Quantum free energy of a crystal with the rock-salt structure at T = 1/10

An infinite crystal has lattice vectors (0, 1, 1), (1, 0, 1) and (1, 1, 0), with A of mass 1 at (0, 0, 0) and B of mass 3 at (1, 0, 0). Each pair along a unit vector n has energy ½κ(n·(u − u′))² in its displacements, with κ = 2 at distance 1 and κ = 1 at distance √2. With ħ and Boltzmann's constant 1, bound W, the excess of the quantum over the classical free energy per mode.

Bounds are rounded outwards (lower ones down, upper ones up), and the gaps between them come from the printed numbers.

W is the mean of g = T ln(sinh y/y), y = 5√x, over the eigenvalues x = ω² of D, the matrix of force constants with each row divided by the mass of its site. As a sum of T ln(1 + x/ν²) over Matsubara frequencies ν, g(x) has derivatives of alternating sign. Since (a − b)² ≤ 2a² + 2b² for each spring, x is at most twice the highest ω² of one atom with the rest clamped, so x ≤ 16.

Site A has six springs of 2 to mass 3 and twelve springs of 1 to mass 1, so its own block of D has eigenvalues 8, 8, 8 and it adds to tr D² 3×8² + 6×4/3 + 12×1 = 212.
Site B has six springs of 2 to mass 1 and twelve springs of 1 to mass 3, so its own block of D has eigenvalues 8/3, 8/3, 8/3 and it adds to tr D² 3×(8/3)² + 6×4/3 + 12×1/9 = 92/3.

For k = 0, 1, …, the moments mₖ = ⟨xᵏ⟩ begin 1, 16/3, 364/9, 9692/27, 92653/27, 8324506/243, 85625543/243. The means of (16 − x)xᵏ begin 32/3, 404/9, 7780/27, 62419/27, 5017526/243, 47566553/243.

A Gauss, Radau or Lobatto rule replaces the spectrum by a few weighted nodes with the same moments up to order K, fixing none, one or both ends of x's range as nodes. The others are the roots of a polynomial that is orthogonal under the weight which vanishes at those ends. The rule integrates a Hermite interpolant of g, whose remainder has one sign, so rules with a node at 0 give lower bounds and the others upper bounds.
K = 1: Lobatto gives (2/3) g(0) + (1/3) g(16), so W ≥ 0.543.
   Gauss gives g(16/3), so W ≤ 0.841.
K = 2: Radau gives (27/91) g(0) + (64/91) g(91/12), so W ≥ 0.735.
   Radau gives (256/283) g(101/24) + (27/283) g(16) ≈ 0.655 + 0.156, so W ≤ 0.811.
K = 3: Lobatto gives 0.2296 g(0) + 0.7299 g(1945/303) + 0.04050 g(16) ≈ 0 + 0.6887 + 0.0661, so W ≥ 0.754.
   Gauss, from the roots of 243x² − 2901x + 5644, gives 0.5903 g(2.447) + 0.4097 g(9.491) ≈ 0.2994 + 0.4907, so W ≤ 0.791.
K = 4: Radau, from the roots of 50796x² − 689592x + 1810553, gives 0.10336 g(0) + 0.56488 g(3.558) + 0.33176 g(10.02) ≈ 0 + 0.367 + 0.410, so W ≥ 0.777.
   Radau, from the roots of 192924x² − 2136828x + 3780857, gives 0.5413 g(2.211) + 0.44881 g(8.8654) + 0.009860 g(16) ≈ 0.2563 + 0.5159 + 0.0161, so W ≤ 0.789.

Gaps are relative to the last row's midpoint, W ≈ 0.786, and some odd K are skipped.
K | W ≥ | W ≤ | gap/W
5 | 0.7806 | 0.7866 | 0.76%
6 | 0.7843 | 0.7864 | 0.27%
7 | 0.7847 | 0.7860 | 0.17%
8 | 0.78524 | 0.78588 | 0.081%
10 | 0.78553 | 0.78575 | 0.028%
12 | 0.785616 | 0.785696 | 0.010%
These rules and 12 exact moments took 0.5 s. The Wigner–Kirkwood series begins with about 2.222 − 14.04 + 197.8 − 3546 ≈ −3360, with growing terms. At K = 8, knowing only x ≤ 32 gives W ≤ 0.78593, and having no ceiling W ≤ 0.78597, which multiply the gap by 1.1 and 1.1.

Doubling the mass of every B changes the moments to 1, 14/3, 653/18, 70217/216, 888343/288, …, and K = 12 then gives 0.688587 ≤ W′ ≤ 0.688679. The reduced isotopic partition-function ratio r per B has ln r = 6(W − W′)/T, so 5.816 ≤ ln r ≤ 5.827, where Bigeleisen and Mayer's first-order formula gives 16.7.